Barta and Temple with polynomials for a quadratic-plus-quartic potential in a box

(a) A particle in the interval |x| < 1, with ψ = 0 on the boundary, has H = −d²/dx² + V with V = 12x⁴ − 30x² (ħ²/2m = 1). E₀ is its lowest energy. Enclose E₀.
(b) As in (a), with V = 20x⁴ − 30x².

Bounds are rounded outwards (lower ones down, upper ones up), the second level without V is rounded down, and energy variances are rounded up. Gaps and percentages come from the rounded numbers as printed.

(a) The ground state has no node, so work among even states. By symmetry all formulas are written for x > 0.

If ψ > 0 inside, Barta's inequality gives E₀ ≥ inf U, where U = Hψ/ψ.

For ψ = (1 − x²)(1 + 2x²) = 1 + x² − 2x⁴, Hψ = −2 − 6x² − 18x⁴ + 72x⁶ − 24x⁸, and
  (1 − x)(1 + x)(1 + 2x²)(U + 10/3) = 4/3 − 8x²/3 − 74x⁴/3 + 72x⁶ − 24x⁸ = (x² − 1/3)²[x²(56 − 24x²) + 28/3] + 6(x² − 2/9)² ≥ 0
so E₀ ≥ −10/3 > −3.34.

For ψ = (1 − x²)(1 + 17x²/8 − 5x⁴/4) = 1 + 9x²/8 − 27x⁴/8 + 5x⁶/4, Hψ = −9/4 + 21x²/2 − 237x⁴/4 + 459x⁶/4 − 78x⁸ + 15x¹⁰, and
  (1 − x)(1 + x)(8 + 17x² − 10x⁴)(U + 9/4) = 417x²/4 − 2139x⁴/4 + 1881x⁶/2 − 624x⁸ + 120x¹⁰ = x²(x² − 1/2)²[(1 − x²)(384 − 120x²) + 45/2] + x²(21/8 − 9x²/4) ≥ 0
so E₀ ≥ −9/4 = −2.25.

Without V the second level of this sector is 9π²/4 > 22. As
  V + 18 = 18 − 30x² + 12x⁴ = (1 − x²)(18 − 12x²) ≥ 0
H's second level is E₁ ≥ 22 − 18 = 4 = ρ. If E₁ ≥ ρ, then (H − E₀)(H − ρ) ≥ 0, so a state of mean energy η < ρ and variance σ² gives Temple's bounds η − σ²/(ρ − η) ≤ E₀ ≤ η.

For ψ = 1 − x², (H + 1)ψ = 3 − 31x² + 42x⁴ − 12x⁶. Averaging over the normalized measure, ⟨xⁿ⟩ = 1/(n + 1). Then
  ‖ψ‖² = ⟨1 − 2x² + x⁴⟩ = 1 − 2/3 + 1/5 = 8/15
  (ψ, (H + 1)ψ) = ⟨3 − 34x² + 73x⁴ − 54x⁶ + 12x⁸⟩ = 3 − 34/3 + 73/5 − 54/7 + 4/3 = −4/35
  ‖(H + 1)ψ‖² = ⟨9 − 186x² + 1213x⁴ − 2676x⁶ + 2508x⁸ − 1008x¹⁰ + 144x¹²⟩ = 9 − 62 + 1213/5 − 2676/7 + 836/3 − 1008/11 + 144/13 = 81404/15015
so η = −1 + (−4/35)/(8/15) = −17/14 and σ² = (81404/15015)/(8/15) − (3/14)² < 10.2. Thus E₀ ≥ −17/14 − 10.2/(4 + 17/14) = −16201/5110 > −3.18.

So −2.25 ≤ E₀ ≤ −1.21, a gap of 30% of the kinetic energy (3.47). Numerically (uncertified) E₀ ≈ −1.806. On the same scale the lower bounds −3.34, −2.25 and −3.18 miss it by 44%, 13% and 40%, and the upper by 17%.

(b) For ψ = (1 − x²)(1 + 2x²) = 1 + x² − 2x⁴, Hψ = −2 − 6x² − 10x⁴ + 80x⁶ − 40x⁸, and
  (1 − x)(1 + x)(1 + 2x²)(U + 11/4) = 3/4 − 13x²/4 − 31x⁴/2 + 80x⁶ − 40x⁸ = (x² − 1/4)²[x²(60 − 40x²) + 8] + 9(x² − 1/6)² ≥ 0
so E₀ ≥ −11/4 = −2.75.

For ψ = (1 − x²)(1 + 7x²/4 − 13x⁴/12) = 1 + 3x²/4 − 17x⁴/6 + 13x⁶/12, Hψ = −3/2 + 4x² − 35x⁴ + 100x⁶ − 535x⁸/6 + 65x¹⁰/3, and
  (12 + 21x² − 13x⁴)(U + 3/2) = 123x²/2 − 819x⁴/2 + 810x⁶ − 260x⁸ = x²(x² − 1/4)²(552 − 260x²) + 128x²(x² − 469/1024)² + 1223x²/8192 ≥ 0
so E₀ ≥ −3/2 = −1.5.

As
  V + 45/4 = 45/4 − 30x² + 20x⁴ = 20(x² − 3/4)² ≥ 0
H's second level is E₁ ≥ 22 − 45/4 > 10 = ρ.

For ψ = 1 − x², (H + 1)ψ = 3 − 31x² + 50x⁴ − 20x⁶. Averaging over the normalized measure, ⟨xⁿ⟩ = 1/(n + 1). Then
  ‖ψ‖² = ⟨1 − 2x² + x⁴⟩ = 1 − 2/3 + 1/5 = 8/15
  (ψ, (H + 1)ψ) = ⟨3 − 34x² + 81x⁴ − 70x⁶ + 20x⁸⟩ = 3 − 34/3 + 81/5 − 10 + 20/9 = 4/45
  ‖(H + 1)ψ‖² = ⟨9 − 186x² + 1261x⁴ − 3220x⁶ + 3740x⁸ − 2000x¹⁰ + 400x¹²⟩ = 9 − 62 + 1261/5 − 460 + 3740/9 − 2000/11 + 400/13 = 23852/6435
so η = −1 + (4/45)/(8/15) = −5/6 and σ² = (23852/6435)/(8/15) − (1/6)² < 6.93. Thus E₀ ≥ −5/6 − 6.93/(10 + 5/6) = −7181/4875 > −1.48.

So −1.48 ≤ E₀ ≤ −0.83, a gap of 21% of the kinetic energy (3.10). Numerically (uncertified) E₀ ≈ −1.193. On the same scale the lower bounds −2.75, −1.50 and −1.48 miss it by 50%, 9.9% and 9.3%, and the upper by 12%.